A one-dimensional cluster A₃BC with contact forces

The real line holds three bosons A of mass 1, one particle B of mass 3 and a fixed centre C. H = Σpᵢ²/2mᵢ + Σgᵢⱼδ(xᵢ − xⱼ) over ten pairs (ħ = 1), where g(AA) = −4, g(AB) = −1, g(AC) = −2 and g(BC) = −1. Is A₃BC stable, and where is the bottom E of its spectrum?

Decimal bounds, including those on the margin of stability, are rounded outwards (lower ones down, upper ones up). Percentages come from the printed bounds.

A pair of reduced mass μ has the cusp exp(−κ|x|), with κ = −μg: κ(AA) = 4 × 1/2 = 2, κ(AB) = 1 × 3/4 = 3/4, κ(AC) = 2 × 1 = 2 and κ(BC) = 1 × 3 = 3. So A₂ is bound at −½ × 2 × 4 = −4, AB is bound at −½ × 3/4 × 1 = −3/8, AC is bound at −½ × 2 × 2 = −2 and BC is bound at −½ × 3 × 1 = −3/2.

Share each particle's kinetic energy equally among its attractive pairs (four for A, four for B), which then have reduced masses μ(AA) = 2, μ(AB) = 3, μ(AC) = 4 and μ(BC) = 12. That gives E ≥ −Σμg²/2 = −165/2 = −82.5000.

Barta: E is at least the least Hψ/ψ of any positive ψ. The product ψ of the ten cusps cancels every δ, and decays in each gap at the rate a = Σκ of the pairs spanning it. With vᵢ = −∂ᵢ ln ψ/mᵢ, the ten orderings up to reflection have
ordering | a | v | Hψ/ψ = −Σ½mv² | probability, rounded to sum to 1
AAABC | 27/4, 19/2, 33/4, 9 | −27/4, −11/4, 5/4, −1/4, 0 | −439/16 | 0.0987
AAACB | 27/4, 19/2, 33/4, 21/4 | −27/4, −11/4, 5/4, 0, 7/4 | −511/16 | 0.1691
AABAC | 27/4, 19/2, 47/4, 9 | −27/4, −11/4, −3/4, 11/4, 0 | −499/16 | 0.0693
AABCA | 27/4, 19/2, 47/4, 27/4 | −27/4, −11/4, −3/4, 0, 27/4 | −803/16 | 0.0924
AACAB | 27/4, 19/2, 21/2, 21/4 | −27/4, −11/4, 0, 21/4, 7/4 | −719/16 | 0.1329
AACBA | 27/4, 19/2, 21/2, 27/4 | −27/4, −11/4, 0, 5/4, 27/4 | −827/16 | 0.1033
ABAAC | 27/4, 21/2, 47/4, 9 | −27/4, −5/4, −5/4, 11/4, 0 | −475/16 | 0.0627
ABACA | 27/4, 21/2, 47/4, 27/4 | −27/4, −5/4, −5/4, 0, 27/4 | −779/16 | 0.0836
ACAAB | 27/4, 47/4, 21/2, 21/4 | −27/4, 0, 5/4, 21/4, 7/4 | −671/16 | 0.1074
BAAAC | 21/4, 21/2, 47/4, 9 | −7/4, −21/4, −5/4, 11/4, 0 | −367/16 | 0.0806
The least value, in AACBA, proves E ≥ −827/16 = −51.6875. The probabilities go as 1/Πa, and averaging with their unrounded values gives E ≤ −38.5043.

The v need not be a gradient. Squaring ∂ᵢ + mᵢvᵢ proves E ≥ −max Σ½mv² whenever the separation speeds of two neighbours, before and after their exchange, add up to at least −2g: 8 for AA, 2 for AB, 4 for AC and 2 for BC. The centre C keeps v = 0. The optimum rounds to this, with v reversed and negated in mirror images.
ordering | v | Σ½mv²
AAABC | −8.03, −4.03, −0.03, −0.28, 0 | 40.47895
AAACB | −7.65, −3.65, 0.35, 0, 1.72 | 40.42135
AABAC | −7.8, −3.8, −1.25, 1, 0 | 40.48375
AABCA | −6.81, −2.81, −0.75, 0, 5 | 40.47985
AACAB | −6.55, −2.55, 0, 4.35, 2.05 | 40.4675
AACBA | −6.33, −2.33, 0, 1.25, 5.55 | 40.4939
ABAAC | −7.59, −2.18, −2.73, 1.27, 0 | 40.46555
ABACA | −6.51, −1.61, −1.67, 0, 5.27 | 40.3591
ACAAB | −5.45, 0, 1.45, 5.45, 2.55 | 40.5075
BAAAC | −3.14, −6.55, −2.55, 1.45, 0 | 40.54315
In AACBA, for instance, AA has 2 × 4 = 8, AC has 2.33 + 1.67 = 4 with ACABA, CB has 1.25 + 0.75 = 2 with AABCA and BA has 4.3 − 2.3 = 2 with AACAB. Hence E ≥ −40.54315.

For an upper bound, let the rate in a gap depend freely on the two groups that it separates: a = 6.5 for A–A₂BC, 6.2 for B–A₃C, 11.7 for C–A₃B, 9.7 for A₂–ABC, 11.2 for AB–A₂C, 13 for AC–A₂B and 9.6 for BC–A₃.
ordering | probability | v | Σ½mv² | contacts Σga
AAABC | 0.0849 | −6.5, −3.2, 0.1, −0.7, 0 | 26.99 | −26 − 38.8 − 9.6 − 11.7 = −86.1
AAACB | 0.1601 | −6.5, −3.2, 0.1, 0, 31/15 | 32.66 | −26 − 38.8 − 19.2 − 6.2 = −90.2
AABAC | 0.0627 | −6.5, −3.2, −1.1, 1.3, 0 | 28.91 | −26 − 9.7 − 13 − 23.4 = −72.1
AABCA | 0.1128 | −6.5, −3.2, −1.1, 0, 6.5 | 49.19 | −26 − 9.7 − 13 − 13 = −61.7
AACAB | 0.1373 | −6.5, −3.2, 0, 5, 31/15 | 45.15 | −26 − 19.4 − 22.4 − 6.2 = −74
AACBA | 0.1309 | −6.5, −3.2, 0, 47/30, 6.5 | 51.05 | −26 − 19.4 − 11.2 − 6.5 = −63.1
ABAAC | 0.0543 | −6.5, −47/30, −1.8, 1.3, 0 | 27.27 | −6.5 − 11.2 − 52 − 23.4 = −93.1
ABACA | 0.0977 | −6.5, −47/30, −1.8, 0, 6.5 | 47.55 | −6.5 − 11.2 − 26 − 13 = −56.7
ACAAB | 0.1024 | −6.5, 0, 1.8, 5, 31/15 | 41.65 | −13 − 26 − 44.8 − 6.2 = −90
BAAAC | 0.0569 | −31/15, −5, −1.8, 1.3, 0 | 21.37 | −6.2 − 44.8 − 52 − 23.4 = −126.4
The unrounded entries give E ≤ −39.2839, and sums of 3, 8 and 24 such functions, with identical particles told apart and then symmetrized, give −39.5794, −39.7425 and −39.8334 (3.8 s).

Against E ≤ −39.8334, relative gaps are 107% for shared kinetic energy, 30% for Barta and 1.6% for the unrounded v, whose bound is −40.4621 (30 ms). Uncertified, the optimum's multipliers (and the trial state) give probability 0.149 (0.153) to AAACB, 0.172 (0.149) to AACBA and 0.156 (0.145) to AACAB, the trial state's three likeliest orderings, while ⟨δ⟩ is 3.47 (3.42) for AA, 3.04 (2.96) for AB, 4.23 (4.15) for AC and 4.74 (4.84) for BC.

The same bound on the fragments gives thresholds of at least −31.4668 for B + A₃C, at least −19.7129 for C + A₃B, −35/2 for BC + A₃, at least −16.6349 for A + A₂BC, at least −11.4862 for AB + A₂C, at least −9.0015 for A₂ + ABC and at least −7.6008 for AC + A₂B. So A₃BC is stable, by at least 8.3666, or about 21% of |E|.